Local energies for the spin-1/2 XXZ model on a graph of five sites and seven bonds

The bonds ⟨ij⟩ are 1–2, 1–3, 1–4, 2–5, 3–4, 3–5, 4–5. H = Σ J [Δ SᵢᶻSⱼᶻ − SᵢˣSⱼˣ − SᵢʸSⱼʸ], in the sector whose total Sᶻ is N below its maximum. Enclose the lowest eigenvalue E₀ for
  (a) N = 2; J = 4; Δ = −1/2
  (b) N = 2; J = 4 on 1–2, 2–5 and 8 elsewhere; Δ = 1

Bounds are rounded outwards (lower ones down, upper ones up). Percentages come from the rounded numbers as printed.

(a) No off-diagonal element is positive, so by Perron–Frobenius some ground state is nonnegative and has every symmetry. Up to the site permutations (1 5) and (3 4), the amplitudes (with their weights) are ψ₁ on ↓↓↑↑↑ (2), ψ₂ on ↓↑↓↑↑ (4), ψ₃ on ↓↑↑↑↓ (1), ψ₄ on ↑↓↓↑↑ (2), ψ₅ on ↑↑↓↓↑ (1). The weight w counts the configurations that share an amplitude. H is symmetric for the squared norm Σ wψ², and ⟨H⟩ = Σ wψ(Hψ)/Σ wψ². On the amplitudes, H acts as
  (Hψ)₁ = −(1/2)ψ₁ − 2ψ₃ − 4ψ₄
  (Hψ)₂ = −(3/2)ψ₂ − 2ψ₃ − 2ψ₄ − 2ψ₅
  (Hψ)₃ = −4ψ₁ − 8ψ₂ + (5/2)ψ₃
  (Hψ)₄ = −4ψ₁ − 4ψ₂ − (1/2)ψ₄
  (Hψ)₅ = −8ψ₂ + (1/2)ψ₅
The row sums are −13/2, −15/2, −19/2, −17/2, −15/2, so E₀ ≥ −19/2 (Gershgorin).

For any positive ψ, the lowest level is a weighted average of the entry-by-entry ratios Hψ/ψ, as the overlap of ψ with that nonnegative ground state shows. So the least ratio is a lower bound (Barta), while ⟨H⟩ is an upper bound. ψ = (5, 5, 6, 6, 5) gives Hψ = (−77/2, −83/2, −45, −43, −75/2), with ratios of about −7.7, −8.3, −7.5, −7.17, −7.5. The least gives E₀ ≥ −83/10 = −8.3, and ⟨H⟩ = (−385 − 830 − 270 − 516 − 375/2)/(50 + 100 + 36 + 72 + 25) = −4377/566 ≤ −7.7332.

ψ = (15, 17, 19, 18, 17) gives Hψ = (−235/2, −267/2, −297/2, −137, −255/2), with ratios of about −7.83, −7.85, −7.82, −7.61, −7.5. The least gives E₀ ≥ −267/34 ≥ −7.8530, and ⟨H⟩ = (−3525 − 9078 − 5643/2 − 4932 − 4335/2)/(450 + 1156 + 361 + 648 + 289) = −1877/242 ≤ −7.7561.

ψ = (51, 58, 65, 60, 57) gives Hψ = (−791/2, −451, −1011/2, −466, −871/2), with ratios of about −7.75, −7.78, −7.78, −7.77, −7.64. The least gives E₀ ≥ −1011/130 ≥ −7.7770, and ⟨H⟩ = (−40341 − 104632 − 65715/2 − 55920 − 49647/2)/(5202 + 13456 + 4225 + 7200 + 3249) ≤ −7.7575.

Hence −7.7770 ≤ E₀ ≤ −7.7575, a gap of 0.27% of the trial energy's depth below the best unsymmetrized configuration (at −1/2). Numerically (uncertified) E₀ ≈ −7.7577, so the lower bound has 99% of the slack.

(b) Now
  (Hψ)₁ = 2ψ₁ − 2ψ₃ − 8ψ₄
  (Hψ)₂ = −6ψ₂ − 4ψ₃ − 2ψ₄ − 4ψ₅
  (Hψ)₃ = −4ψ₁ − 16ψ₂ − 8ψ₃
  (Hψ)₄ = −8ψ₁ − 4ψ₂ − 8ψ₄
  (Hψ)₅ = −16ψ₂ − 4ψ₅
The row sums are −8, −16, −28, −20, −20, so E₀ ≥ −28.

ψ = (1, 1, 2, 1, 1) gives Hψ = (−10, −20, −36, −20, −20), with ratios −10, −20, −18, −20, −20. The least gives E₀ ≥ −20, and ⟨H⟩ = (−20 − 80 − 72 − 40 − 20)/(2 + 4 + 4 + 2 + 1) = −232/13 ≤ −17.8461.

ψ = (5, 11, 19, 8, 12) gives Hψ = (−92, −206, −348, −148, −224), with ratios of about −18.4, −18.73, −18.32, −18.5, −18.67. The least gives E₀ ≥ −206/11 ≥ −18.7273, and ⟨H⟩ = (−920 − 9064 − 6612 − 2368 − 2688)/(50 + 484 + 361 + 128 + 144) ≤ −18.5535.

ψ = (23, 51, 86, 37, 56) gives Hψ = (−422, −948, −1596, −684, −1040), with ratios of about −18.35, −18.59, −18.56, −18.49, −18.57. The least gives E₀ ≥ −316/17 ≥ −18.5883, and ⟨H⟩ = (−19412 − 193392 − 137256 − 50616 − 58240)/(1058 + 10404 + 7396 + 2738 + 3136) = −167/9 ≤ −18.5555.

Hence −18.5883 ≤ E₀ ≤ −18.5555, a gap of 0.31% of the trial energy's depth below the best unsymmetrized configuration (at −8). Numerically E₀ ≈ −18.5559, so the lower bound has 99% of the slack.